Quantum Max Cut on a graph with 6 vertices and 9 edges, with weights

On 6 qubits, hᵢⱼ = (1 − SWAPᵢⱼ)/2 projects on a singlet. Bound the top eigenvalue λ of Σ w hᵢⱼ over the 9 edges:
w = 3 on 3–5, 4–5
w = 2 on 1–2, 1–3
w = 1 on 2–3, 2–6, 3–4, 4–6, 5–6

Bounds are rounded outwards (lower ones down, upper ones up). Percentages come from the printed bounds, and the share of λ that the matching achieves is rounded down.

Any state's score bounds λ from below. A maximum cut, {1,5,6} | {2,3,4}, misses 2–3, 3–4, 5–6, and scores 12/2 as a product state. Singlets on the matching 1–3, 2–6, 4–5 leave 1/4 on the other edges, and score 6 + 9/4 = 8.25.

From above, a star of d edges has Σh ≤ (d+1)/2, so the positive parts of 2⟨h⟩ − 1 form a fractional matching. Its dual, yᵢ + yⱼ ≥ w with y = 5/2 on {5}, 3/2 on {1} and 1/2 on {2,3,4,6}, gives λ ≤ (15 + 6)/2 = 10.5.

Squares of Hermitian operators are nonnegative, and expand by h² = h and {hᵢⱼ, hᵢₖ} = (hᵢⱼ + hᵢₖ − hⱼₖ)/2.
  (3 − 2(h₁₂ + h₂₆))² = 9 − 6(h₁₂ + h₂₆) − 2h₁₆, weight 1
  (3 − 2(h₁₃ + h₃₅))² = 9 − 6(h₁₃ + h₃₅) − 2h₁₅, weight 1
  (3 − 2(h₁₂ + h₁₃ + h₂₃))² = 9 − 6(h₁₂ + h₁₃ + h₂₃), weight 1
  (3 − 2(h₃₄ + h₃₅ + h₄₅))² = 9 − 6(h₃₄ + h₃₅ + h₄₅), weight 2
  (3 − 2(h₄₅ + h₄₆ + h₅₆))² = 9 − 6(h₄₅ + h₄₆ + h₅₆), weight 1
The weighted sum is ≥ 0, with constant 9 + 9 + 9 + 2×9 + 9 = 54. Dropping non-edges, each coefficient of −h should reach 6w:
  1–2: 2×6 = 12
  1–3: 2×6 = 12
  2–3: 6
  2–6: 6
  3–4: 2×6 = 12
  3–5: 6 + 2×6 = 18
  4–5: 2×6 + 6 = 18
  4–6: 6
  5–6: 6
So λ ≤ 54/6 = 9.

Diagonalization certifies 8.80130 ≤ λ ≤ 8.80131. Measured from the lower end, the stars are 19% off and these squares 2.3%. At level k of a hierarchy, a semidefinite program finds the best sum of squares of degree-k polynomials in Paulis or swaps:
  Pauli level 1 (15 moments): λ ≤ 10.6093, 21% off
  swap level 1 (60 moments): λ ≤ 8.80132, <0.001% off
  Pauli level 2 (60 moments): λ ≤ 8.80131, <0.001% off
  swap level 2 (75 moments, 0.2 s): λ ≤ 8.80131, <0.001% off

Total spin 3 scores 0. For each lower total spin S, the top eigenvalue, and its bound from swap level 1 with ⟨hS²⟩ = S(S+1)⟨h⟩ imposed:
  S = 2, irrep [5,1], dimension 6 − 1 = 5: 5.363; bound 5.364
  S = 1, irrep [4,2], dimension 15 − 6 = 9: 8.070; bound 8.093
  S = 0, irrep [3,3], dimension 20 − 15 = 5: 8.801; bound 8.802
Only S = 0 has a bound reaching λ.

By the printed squares alone, the matching achieves 8.25/9 ≥ 91.6% of λ.